Intermediate Hamiltonians for a Klapisch-type model potential

In the continuum in three dimensions, H = −½∇² + V(r) in atomic units, with V(r) = −(1 + 18e^(−4r) + 10r e^(−2r))/r. Bound the lowest level E with ℓ = 0 and with ℓ = 1, by splitting off a solvable Coulomb Hamiltonian H₀ and projecting the rest on N functions. Errors, in brackets, are relative to the binding energy.

Bounds are rounded outwards (lower ones down, upper ones up), and the Sturmians' κ and Z in the safe direction. Errors come from the printed numbers.

Write H = H₀ + W with W > 0. By Cauchy–Schwarz, W ≥ Σ|i⟩(B⁻¹)ᵢⱼ⟨j| for any N functions, where Bᵢⱼ = ⟨i|1/W|j⟩. Bazley takes H₀'s lowest eigenstates, so the levels are bounded below by those of an N×N matrix, but capped at the first level of H₀ that is left out. Ritz's upper bound uses ⟨i|W|j⟩ in place of B⁻¹. Integrals and eigenvalues are enclosed in interval arithmetic, and errors are measured from the middle of a validated node count's interval. The tables give that matrix's lowest eigenvalue, the cap, and the resulting bounds.

For ℓ = 0, −127.133731 < E < −127.133730, and the next level is between −10.0710 and −10.0709. The base potential −19/r leaves W = 18/r − 10e^(−2r) − 18e^(−4r)/r. H₀'s levels begin −180.5, −361/8 and −361/18, and its first two reduced radial functions are r e^(−19r) and (1 − 19r/2)r e^(−19r/2). In the first, ⟨1/W⟩ ≈ 0.0188351, whose inverse 53.0924 replaces ⟨W⟩ = 2095909/39200 ≈ 53.4671. For N = 2, with normalized functions, B ≈ [[0.0188351, −0.00110048], [−0.00110048, 0.0283310]] and B⁻¹ ≈ [[53.2131, 2.06699], [2.06699, 35.3773]].
N | matrix's lowest | cap | lower | Ritz | lower, next level
1 | −127.408 | −361/8 | −127.41 (0.22%) | −127.03 (0.082%) | −45.2 (349%)
2 | −127.323 | −361/18 | −127.33 (0.15%) | −127.087 (0.037%) | −20.1 (99.6%)
3 | −127.306 | −361/32 | −127.31 (0.14%) | −127.096 (0.030%) | −11.3 (12%)
4 | −127.299 | −7.22 | −127.30 (0.13%) | −127.099 (0.027%) | −10.160 (0.88%)
6 | −127.294 | −361/98 | −127.30 (0.13%) | −127.101 (0.026%) | −10.158 (0.86%)

Bound Coulomb states are not complete, but the Sturmians Sₙ, which are r e^(−κr) times Laguerre polynomials orthonormal in the weight 1/r, are. With a base −Z/r, they make H₀ + ½κ² diagonal, with entries κ(n + 1) − Z for n = 0, 1, …. Projecting W on Sₙ/r then proves E ≥ −½κ² if that diagonal plus B⁻¹ is positive, and no omitted entry is negative. Any Z ≥ 19 keeps W positive, and Z is taken about as large as the omitted entries allow. The Ritz column uses its own κ, at which −½κ² is its result. For N = 1, κ = 15.97 and Z = 31 give the entries −15.03 and 0.94, and B⁻¹ ≈ 15.0303 lifts the first to 0.00030. For N = 2, κ = 15.94623 and Z = 47 give the entries −31.05377, −15.10754 and 0.83869. Then B ≈ [[0.032103734, 0.0018848619], [0.0018848619, 0.030112782]], and the sum [[0.21015, −1.9569], [−1.9569, 18.223]] has determinant 0.00011.
N | κ | Z | lower | Sturmian Ritz | time
1 | 15.97 | 31 | −127.53 (0.31%) | −122.9 (3.3%) | 70 ms
2 | 15.94623 | 47 | −127.1412 (0.0059%) | −126.97 (0.13%) | 0.2 s
3 | 15.94578 | 63 | −127.13395 (0.00017%) | −127.1269 (0.0054%) | 0.4 s
From below, two Sturmians beat the best result with six bound states.

For ℓ = 1, −7.4302 < E < −7.4301, and the next level is between −0.2632 and −0.2631. With the base −19/r, H₀'s levels begin −361/8, −361/18 and −361/32, and its first two reduced radial functions are r²e^(−19r/2) and (1 − 19r/6)r²e^(−19r/3). In the first, ⟨1/W⟩ ≈ 0.0260842, whose inverse 38.3374 replaces ⟨W⟩ ≈ 39.6202. For N = 2, with normalized functions, B ≈ [[0.0260842, −0.00409444], [−0.00409444, 0.0444376]] and B⁻¹ ≈ [[38.9000, 3.58421], [3.58421, 22.8337]].
N | matrix's lowest | cap | lower | Ritz | lower, next level
1 | −6.788 | −361/18 | −20.1 (171%) | −5.50 (26%) | −20.1 (7540%)
2 | −7.4776 | −361/32 | −11.29 (52%) | −7.335 (1.3%) | −11.3 (4190%)
3 | −7.4793 | −7.22 | −7.480 (0.67%) | −7.355 (1.0%) | −7.22 (2640%)
4 | −7.4793 | −361/72 | −7.480 (0.67%) | −7.366 (0.86%) | −5.02 (1810%)
6 | −7.4786 | −361/128 | −7.479 (0.66%) | −7.375 (0.74%) | −2.83 (975%)
The cap sets the lower bound on E at N = 1 and 2.

With Sturmians, the entries are κ(n + 2) − Z. For N = 1, κ = 6.34 and Z = 19 give the entries −6.32 and 0.02, and B⁻¹ ≈ 9.44005 lifts the first to 3.1. For N = 2, κ = 4.75 and Z = 19 give the entries −9.5, −4.75 and 0. Then B ≈ [[0.0902655, 0.0228905], [0.0228905, 0.0921224]], and the sum [[2.32345, −2.93788], [−2.93788, 6.83513]] has determinant 7.2.
N | κ | Z | lower | Sturmian Ritz | time
1 | 6.34 | 19 | −20.1 (171%) | none found | 0.1 s
2 | 4.75 | 19 | −11.29 (52%) | −3.80 (49%) | 0.3 s
3 | 3.955 | 19.7 | −7.83 (5.4%) | −6.12 (18%) | 0.4 s
4 | 3.882 | 23.2 | −7.54 (1.5%) | −6.91 (7.0%) | 0.6 s
6 | 3.8584 | 30 | −7.444 (0.19%) | −7.353 (1.0%) | 0.9 s
From below, six Sturmians beat the best result with six bound states.